Branching on symmetry in a 2-RDM bound: 3 electrons in 5 orbitals of the radical C[CH]C=N

The radical C₃H₆N (SMILES C[CH]C=N, with its heavy atoms numbered from the left). Bond lengths in Å: C1–C2 1.48. We keep 3 electrons in 5 localized ROHF/6-31G* orbitals of the doublet, and freeze the other 28. Filled in the mean field: 1 = σ(C1–C2). Half filled: 2 = p(C2) − p(N). Empty: 3 = σ*(C1–C2), 4 = outer σ(C1–C2), 5 = outer hybrid(C2). Outer orbitals lie beyond the valence shells.

H = Σ h_pq E_pq + ½ Σ (pq|rs)(E_pq E_rs − δ_qr E_ps), where E_pq = a_p†a_q + b_p†b_q, and a and b annihilate up and down electrons. Our bounds are for this finite model, defined by these rounded integrals, with h_pq = h_qp, (pq|rs) = (qp|rs) = (rs|pq) and all others zero. All energies are in millihartree.
h11 = −1893, h22 = −1133, h33 = −865, h44 = −374, h55 = −217, h13 = 86, h14 = 203, h25 = 203, h34 = −15
(11|11) = 721, (11|22) = 410, (11|33) = 648, (11|44) = 505, (11|55) = 485, (22|22) = 435, (22|33) = 405, (22|44) = 350, (22|55) = 434, (33|33) = 638, (33|44) = 468, (33|55) = 467, (44|44) = 406, (44|55) = 394, (55|55) = 490
(12|12) = 27, (13|13) = 150, (14|14) = 85, (15|15) = 40, (23|23) = 21, (24|24) = 13, (25|25) = 71, (34|34) = 39, (35|35) = 37, (45|45) = 21
(11|13) = −12, (11|14) = −159, (11|25) = −116, (11|34) = 14, (22|13) = −85, (22|14) = −40, (22|25) = −70, (22|34) = 8, (33|13) = −4, (33|14) = −133, (33|25) = −109, (33|34) = 10, (44|13) = −22, (44|14) = −78, (44|25) = −59, (44|34) = 7, (55|13) = −104, (55|14) = −70, (55|25) = −92, (55|34) = 25
(12|15) = −29, (12|23) = −22, (12|24) = 8, (12|35) = 27, (12|45) = 18, (13|14) = 7, (13|25) = 46, (13|34) = −50, (14|25) = 41, (14|34) = −10, (15|23) = 24, (15|24) = 1, (15|35) = −35, (15|45) = −17, (23|24) = −5, (23|35) = −25, (23|45) = −13, (24|35) = 1, (24|45) = 7, (25|34) = −23, (35|45) = 16

We want a narrow window on the energy E of the lowest doublet. Does symmetry help more than further positivity conditions? The variational 2-RDM (two-electron reduced density matrix) lower bound, or bootstrap, is a semidefinite program. Its unknowns are the one- and two-body moments (expectation values), and it minimizes ⟨H⟩ under conditions that the true state meets. The moments that it finds, the minimizer, need not be those of any state. They can be taken real, and averaged over spin rotations and the changes of orbitals' signs that leave H unchanged. For an open shell, averaging over rotations makes the program smaller but the bound weaker. We start with the sum rules ⟨N⟩ = 3, ⟨E_pq N⟩ = 3⟨E_pq⟩ and ⟨S²⟩ = ¾, and with ⟨O†O⟩ ≥ 0 for every O that removes two electrons (the P condition), adds two (Q) or moves one (G). Our plan from the start is to branch on a symmetry. In the first step we compare that with some cheap conditions, and then we set a target for the gap. At each later step we try further conditions, going on to larger ones, up to a limit, if none gains much. We shortlist them by their results, and from that list keep the cheapest that meets the target, or else the cheapest that gains at least nine tenths as much as the best.

For orbital 1, say, α1 = a1†a1, β1 = b1†b1, α1′ = 1 − α1, n1 = E11, m1 = 2 − n1, q1 = n1 − 1, S1 is its spin, and s1 and d1 project on single and double occupation. A configuration lists the number of electrons in each orbital. The upper bound comes from a trial state, here the lowest doublet eigenvector, at −3423.468. Its main configurations, with their weights rounded down, are 21000 99.0%, 01200 0.55%, 11100 0.10%, 01020 0.09%, 10101 0.06%, 10011 0.05%. Numbers are computed in floating point unless they are called proved. Proved bounds are rounded outwards. Unproved energies and gains can be off by 1 in their last digit, as we round them so that they add up. Working uses the printed numbers, an expectation value given without working uses the unrounded moments, and a 0 may be a small number rounded.

Step 1. P, Q and G give −3424.675, which leaves a gap of 1.207. We show a few of the moments, rounded, in units of 10⁻⁴. We mostly pick ones that differ a lot from the trial state's, or that a test below depends on.
moment | meaning | trial state | minimizer
q2 | excess electrons in orbital 2 | −10 | −24
m1n3 | holes in σ(C1–C2) times electrons in σ*(C1–C2) | 239 | 266
m1n5 | holes in σ(C1–C2) times electrons in outer hybrid(C2) | 21 | 32
m1q2 | holes in σ(C1–C2) times excess electrons in orbital 2 | −9 | −38
S2·S3 | spin correlation of orbital 2 and σ*(C1–C2) | −5 | 8
E31² | a pair from σ(C1–C2) to σ*(C1–C2) | −1481 | −1530
E31E52 | electrons from σ(C1–C2) to σ*(C1–C2) and from orbital 2 to outer hybrid(C2) | −293 | −359
Against the trial state, the minimizer changes the terms of H that move no electrons by +1.35. Among the others, it saves most on moving a pair from σ(C1–C2) to σ*(C1–C2) (−0.73), then two electrons from σ(C1–C2) and orbital 2 to σ*(C1–C2) and outer hybrid(C2) (−0.56), then an electron from σ(C1–C2) to σ*(C1–C2) (−0.50).

To find the numbered tests, we scan thousands of simple inequalities at the minimizer, and pick a few that it breaks, favouring short ones with a large estimated gain. For contrast, we sometimes add one that it meets.

(1) X = α3 + α4 + α5 − α1′ takes integer values, so X(X − 1) ≥ 0.
⟨½X(X − 1)⟩ = ⟨α1′ − α1′α3 − α1′α4 − α1′α5 + α3α4 + α3α5 + α4α5⟩ = 80 − 67 − 14 − 7 + 3 + 1 + 2 = −2, which is impossible. The trial state gives 4.6. Mixing in 2/6.6 ≈ 30% of the trial state would repair it, so alone it can close at most that much of the gap.

Erdahl's T1 condition is ⟨O†O + OO†⟩ ≥ 0 for any sum O of products of three annihilators. The three-body terms cancel. T2 is like T1, but for products of a creator followed by two annihilators. Braces limit O to some orbitals. Three sets in braces give the orbitals for each of O's three factors. Doublet or quartet limits O to that spin. We can ask that a few orbitals have a positive reduced density matrix, with only the electron numbers and spins that the other orbitals can complete. Its higher moments are new unknowns, shared with any other condition on those orbitals.
A condition's cost is its number of Lagrange multipliers: one for an equation or inequality, and r(r + 1)/2 for each spin block with r rows, which makes 1000 for P, Q and G. Its least eigenvalue is that of its matrix at the current minimizer, in the moments' units, with a row for each distinct product of operators. Its gain is the rise in the bound when we add it and solve again. A density matrix has a row for each allowed state. Higher moments are chosen to make the least eigenvalue as large as possible, even where kept conditions share them.
To search for good orbitals for a type of condition, we estimate the gains of many choices, solve with up to three of the most promising, and list the best. Other candidates may just take the orbitals of a numbered test. In all we solve with 12 conditions, and list 6.
condition | cost | least eigenvalue | gain
(1) alone | 1 | – | 0.027
(1) for every choice of orbitals | 5 | – | 0.027
T1 on {1,2,3} | 37 | −12 | 0.113
T1 on {1,3}{1,3}{2,5} | 39 | −13 | 0.148
quartet T2 on {1,2,5}†{1,3}{2,3} | 45 | −3.8 | 0.081
density matrix of {1,2,3} | 70 | −4.0 | 0.555

Now consider symmetry. Every term of H changes the number of electrons in {2,5} by an even amount, so an eigenstate can be taken to have a definite parity there, which is that of the number of singly occupied orbitals.
{2,5} is odd in the trial state, which requires −1 + s2 + s5 = 0. The minimizer has ⟨−1 + s2 + s5⟩ = −10000 + 9976 + 17 = −7, which shows that it mixes in the other parity.

We can add the density matrix of such a set with both parities, or branch: solve once with only its even states and once with only its odd ones, and take the lower of the two bounds.
orbitals | both parities | even | odd | gain
{2,5} | −3424.675 | −2959.213 | −3424.323 | 0.352
As planned, we branch on {2,5}, which gains less than the best of the conditions above, even though we put a low cap on their cost. Adding all of T1 instead would gain 0.530 at a cost of 875. The even branch is already above the trial state, so only the odd one needs more work, and its gap is 0.855. We set a target of 0.15. From now on, a density matrix keeps only the states that can occur in that branch.

Step 2. The unit is now 10⁻⁵.
moment | meaning | trial state | minimizer
m1n3 | holes in σ(C1–C2) times electrons in σ*(C1–C2) | 2391 | 2650
S2·S3 | spin correlation of orbital 2 and σ*(C1–C2) | −51 | 32
E21² | a pair from σ(C1–C2) to orbital 2 | 5 | −161
E21E32 | electrons from σ(C1–C2) to orbital 2 and from orbital 2 to σ*(C1–C2) | 4309 | 5953
E31E52 | electrons from σ(C1–C2) to σ*(C1–C2) and from orbital 2 to outer hybrid(C2) | −2931 | −3760

The negative eigenvalues of the whole T1 matrix, over spin orbitals, add up to −564 in those units, with most weight on products of the orbitals 123 (40%), 113 (22%), 115 (7%) and 223 (6%). Those of T2 add up to −4323, led by 3†23 (12%), 2†13 (9%), 1†12 (9%) and 3†13 (7%).

(2) This tests the amplitude for moving an electron from σ(C1–C2) to σ*(C1–C2) with the T2 operators u = a2†a1a3, v = b2†a1b1 and w = b2†a3b3, writing (u,v) for ⟨u†v + vu†⟩.
(u,u) = ⟨α1α2′α3 + α1′α2α3′⟩ = ⟨α3 + α1′α2 − α1′α3 − α2α3⟩ = 669 + 371 − 669 − 321 = 50
(v,v) = ⟨α1β1β2′ + α1′β1′β2⟩ = ⟨1 − α1′ − β1′ − β2 + α1′β1′ + α1′β2 + β1′β2⟩ = 100000 − 829 − 829 − 49927 + 748 + 339 + 371 = 49873
(w,w) = ⟨β2′α3β3 + β2α3′β3′⟩ = ⟨β2 − β2α3 − β2β3 + α3β3⟩ = 49927 − 300 − 321 + 593 = 49899
(u,v) = ⟨a3†b2†b1a2⟩ = 1980
(u,w) = ⟨−a2†b3†b2a1⟩ = −1980
(v,w) = ⟨a3†b3†b1a1⟩ = −7541
For O = 20u − v + w, (O,O) = 400(50) + 49873 + 49899 − 40(1980) + 40(−1980) − 2(−7541) = −23546, which is impossible. The trial state gives 61819.

(3) An orbital that is empty or doubly occupied acts as a spin ½ (Anderson's pseudospin), which adding a pair flips. W = ¼[(n1 − 1)(n2 − 1) − (E12² + E21²)] is a product of the pseudospins of σ(C1–C2) and orbital 2. It is ¼ or −¾ if neither is singly occupied, and otherwise 0. So W ≤ ¼(1 − s2).
⟨¼(1 − s2) − W⟩ = ⟨¼ − ¼ q2 − ¼ s2 + ¼ m1q2 + ½ E21²⟩ = 25000 − ¼(−145) − ¼(99835) + ¼(−237) + ½(−161) ≈ −62, which is impossible. The trial state gives 41.

(4) X = α1′ + β1′ − α3 − β3 − α4 takes integer values, so X(X − 1) ≥ 0.
⟨½X(X − 1)⟩ = ⟨α3 + β3 + α4 + α1′β1′ − α1′α3 − β1′α3 − α1′β3 − β1′β3 − α1′α4 − β1′α4 + α3β3 + α3α4 + β3α4⟩ = 669 + 669 + 134 + 748 − 669 − 656 − 656 − 669 − 134 − 103 + 593 + 25 + 24 = −25, which is impossible. The trial state gives 31. So alone it can close at most 25/56 ≈ 45% of the gap.

T2′ extends T2 by letting each of its two squares add its own single annihilators, on any of the same orbitals, to O.
We solve with 18 conditions, and list 9.
condition | cost | least eigenvalue | gain
(4) alone | 1 | – | 0.019
T2 on {2}†{1,3}{1,3} | 11 | −157 | 0.200
(3) for every choice of orbitals | 20 | – | 0.042
(2) for every choice of orbitals | 30 | – | 0.033
T1 on {1,2,3} | 37 | −86 | 0.068
density matrix of {1,2,3} | 44 | −42 | 0.465
T2′ on {1,2} | 81 | −62 | 0.031
doublet T2 on {1,3,4}†{2}{1,3,4} | 171 | −238 | 0.405
T1 on {2,3}{1,2,4}{1,3,4} | 181 | −109 | 0.173
We keep the density matrix of {1,2,3}, and the gap falls to 0.390.

Step 3.
moment | meaning | trial state | minimizer
d4 | outer σ(C1–C2) doubly occupied | 94 | 117
S1·S2 | spin correlation of σ(C1–C2) and orbital 2 | −57 | −33
S3·S5 | spin correlation of σ*(C1–C2) and outer hybrid(C2) | −40 | −67
E23E42 | electrons from σ*(C1–C2) to orbital 2 and from orbital 2 to outer σ(C1–C2) | −42 | −239
E51E32 | electrons from σ(C1–C2) to outer hybrid(C2) and from orbital 2 to σ*(C1–C2) | −439 | −1142

The negative eigenvalues of T2 add up to −1682, led by 4†24 (10%), 3†23 (8%), 4†14 (5%) and 1†12 (5%).

(5) This tests the amplitude for moving an electron from σ*(C1–C2) to outer σ(C1–C2) with the T2 operators u = b4†b2a4, v = b1†a1b2, w = a3†a2a4 and x = b4†a2b3.
(u,u) = ⟨β2α4β4′ + β2′α4′β4⟩ = ⟨β4 + β2α4 − β2β4 − α4β4⟩ = 134 + 35 − 42 − 117 = 10
(v,v) = ⟨α1β1′β2 + α1′β1β2′⟩ = ⟨α1′ − α1′β1′ − α1′β2 + β1′β2⟩ = 812 − 692 − 356 + 378 = 142
(w,w) = ⟨α2α3′α4 + α2′α3α4′⟩ = ⟨α3 − α2α3 + α2α4 − α3α4⟩ = 647 − 288 + 42 − 2 = 399
(x,x) = ⟨α2β3β4′ + α2′β3′β4⟩ = ⟨β4 + α2β3 − α2β4 − β3β4⟩ = 134 + 322 − 35 − 2 = 419
(u,v) = ⟨a1†b4†b1a4⟩ = 28
(u,w) = ⟨a2†b4†b2a3⟩ = −73
(u,x) = ⟨−a4†b2†b3a2⟩ = 73
(v,w) = 0
(v,x) = 0
(w,x) = ⟨a4†b4†b3a3⟩ = 232
For O = 4u − v + w − x, (O,O) = 16(10) + 142 + 399 + 419 − 8(28) + 8(−73) − 8(73) − 2(0) + 2(0) − 2(232) = −736, which is impossible. The trial state gives 650.

(6) Let T = S3 + S4 + S5, the spin of σ*(C1–C2), outer σ(C1–C2) and outer hybrid(C2), and X = s3 − s4 − s5. If just 3 is singly occupied, X = 1 and a spin is left over, so T² ≥ ¾. Otherwise X ≤ 0. So T² ≥ ¾X.
⟨T² − ¾X⟩ = ⟨(3/2) s4 + (3/2) s5 + 2 S3·S4 + 2 S3·S5 + 2 S4·S5⟩ = (3/2)(33) + (3/2)(153) + 2(−1) + 2(−67) + 2(−8) = 127, so it holds. The trial state gives 214.

A triangle inequality says that the probabilities of an occupation pattern on three spin orbitals and of its opposite have a nonnegative sum.
We solve with 12 conditions, and list 8.
condition | cost | least eigenvalue | gain
(6) alone | 1 | – | 0.000
(5) with any coefficients | 10 | −43 | 0.033
doublet T2 on {3,4}†{2}{3,4} | 36 | −55 | 0.037
quartet T2 on {2,3,4} | 45 | −20 | 0.006
density matrix of {1,2,3,4} | 80 | – | 0.345
(5) for every choice of orbitals | 120 | – | 0.033
doublet T2 on {1,3,4}†{2}{1,3,4} | 171 | −73 | 0.101
all triangle inequalities | 240 | −12 | 0.004
We keep the density matrix of {1,2,3,4}, and the gap falls to 0.045.

That meets the target. Without branching, the same additions and the density matrix of {2,5} with both parities would leave 0.297. For comparison, the odd branch would leave 0.522 with all of T1 at a cost of 875, or 0.000 with all of T2′ at a cost of 10455.

For the member of the multiplet with Sz = S, which S₊ annihilates, instead of the average over rotations, P, Q and G alone would cost 2795 and leave an energy gap of 0.019.

For the conditions that we kept, the Lagrange multipliers write H as a constant plus terms with nonnegative expectation values (a sum-of-squares certificate, too long to print). Rounding them and the trial state, checking in exact arithmetic and rounding the result outwards proves that the even branch is at least −2959.213, and that −3423.513 ≤ E ≤ −3423.467.
Evaluating the certificate in the trial state shows where the remaining gap is, rounded so as to add up: 0.006 in P, 0.036 in G, 0.001 in the density matrix of {1,2,3} and 0.002 in the density matrix of {1,2,3,4}. The other conditions have under 0.001 each.